Γ₈⊗t₂ Jahn–Teller model: bounds on ⟨N⟩

An electronic quartet is coupled to three degenerate vibrations aᵢ through Hermitian 4×4 matrices with ΓᵢΓₖ + ΓₖΓᵢ = 2δᵢₖ. Their number of quanta, N = Σaᵢ†aᵢ, has no cut-off, and in units of one quantum
H = N + ΣᵢΓᵢ(aᵢ + aᵢ†).
Enclose ⟨N⟩ in the lowest of the states that H connects to a state of one quantum that ΣΓᵢaᵢ annihilates.

Bounds are rounded outwards (lower ones down, upper ones up), and pivots are rounded down. Widths come from the printed numbers.

With A = ΣΓᵢaᵢ, anticommutation gives AA† + A†A = 2N + 3. So repeated A† generates a chain from N = 1, along which A†A takes the values 0, 5, 2, 7, 4, …. In this chain d(n) = ⟨n|H|n⟩ and β(n) = ⟨n−1|H|n⟩², counting sites from 0.
d(2j) = 2j + 1, β(2j) = 2j.
d(2j+1) = 2j + 2, β(2j+1) = 2j+5.
Thus d = 1, 2, 3, 4, 5, 6, 7, 8, … and β = 0, 5, 2, 7, 4, 9, 6, 11, ….

The lowest state is a trial state for H + εN, whose lowest level therefore obeys E(ε) ≤ E(0) + ε⟨N⟩. So E(0) is needed from above, and E(±ε) from below. The state ψ = (100, −96, 54, −33, 14, −7, 2, −1) has Σψ² = 23471 and Σdψ² = 10000 + 18432 + 8748 + 4356 + 980 + 294 + 28 + 8 = 42846, and the links subtract 2(9600√5 + 5184√2 + 1782√7 + 462√4 + 98√9 + 14√6 + 2√11) ≥ 69542.3, so ⟨H⟩ ≤ (42846 − 69542.3)/23471 ≤ −1.1374. Its own value of N, (10000 + 18432 + 8748 + 4356 + 980 + 294 + 28 + 8)/23471 ≈ 1.83, is no bound.

For ε = 0.05, d(2j) = 2.1j + 1.05 and d(2j+1) = 2.1j + 2.1. For any weight q > 0, a link can lower the energy by at most qψ(n)² + (β/q)ψ(n−1)², by a completed square. So H ≥ diag R, with R(n) = d(n) − q(n) − β(n+1)/q(n+1) and q(0) = 0. The weights q(2j) = 0.8(2j) and q(2j+1) = 0.625(2j+5) give
R(2j) = 2.1j + 1.05 − 0.8(2j) − 1.6 = 0.5j − 0.55,
R(2j+1) = 2.1j + 2.1 − 0.625(2j+5) − 1.25 = 0.85j − 2.275.
Beyond site 7, R(n) ≥ R(9) = 1.125 ≥ x = −1.0476, so there the pivots of H − x, eliminated inwards by p(n) = d(n) − x − β(n+1)/p(n+1), are at least q(n). From q(8) = 6.4, rounding down:
p(7): 9.4476 − 8/6.4 → 8.1976
p(6): 8.3976 − 11/8.1976 → 7.0557
p(5): 7.3476 − 6/7.0557 → 6.4972
p(4): 6.2976 − 9/6.4972 → 4.9123
p(3): 5.2476 − 4/4.9123 → 4.4333
p(2): 4.1976 − 7/4.4333 → 2.6186
p(1): 3.1476 − 2/2.6186 → 2.3838
p(0): 2.0976 − 5/2.3838 → 0.0001
All are positive, so E(0.05) ≥ −1.0476.

For ε = −0.05, d(2j) = 1.9j + 0.95 and d(2j+1) = 1.9j + 1.9. The same q gives R(2j) = 0.3j − 0.65 and R(2j+1) = 0.65j − 2.475. Beyond site 7, R(n) ≥ R(9) = 0.125 ≥ x = −1.2306, and from q(8) = 6.4:
p(7): 8.8306 − 8/6.4 → 7.5806
p(6): 7.8806 − 11/7.5806 → 6.4295
p(5): 6.9306 − 6/6.4295 → 5.9974
p(4): 5.9806 − 9/5.9974 → 4.4799
p(3): 5.0306 − 4/4.4799 → 4.1377
p(2): 4.0806 − 7/4.1377 → 2.3888
p(1): 3.1306 − 2/2.3888 → 2.2933
p(0): 2.1806 − 5/2.2933 → 0.0003
So E(−0.05) ≥ −1.2306.

Hence ⟨N⟩ ≥ (−1.0476 + 1.1374)/0.05 = 1.796 and ⟨N⟩ ≤ (−1.1374 + 1.2306)/0.05 = 1.864. With more digits in the energies, and ⟨N⟩ ≈ 1.83 as the scale:
last site kept | ε | lower | upper | width/⟨N⟩
3 | ±0.1 | 1.26 | 3.70 | 1.3
3 | ±0.01 | −3.6 | 7.3 | 6.0
3 | ±0.001 | −52 | 56 | 59
7 | ±0.1 | 1.77 | 1.89 | 0.066
7 | ±0.01 | 1.817 | 1.838 | 0.011
7 | ±0.001 | 1.778 | 1.877 | 0.054
12 | ±0.1 | 1.77 | 1.89 | 0.066
12 | ±0.01 | 1.822 | 1.833 | 0.0060
12 | ±0.001 | 1.8269 | 1.8280 | 6.0e-4

The curvature −E″(0) ≈ 1.1 adds about 1.1|ε| to the width at small ε, while errors in the energies are divided by |ε|. From the row with last site 12 and ε = ±0.001, 1.8269 ≤ ⟨N⟩ ≤ 1.8280.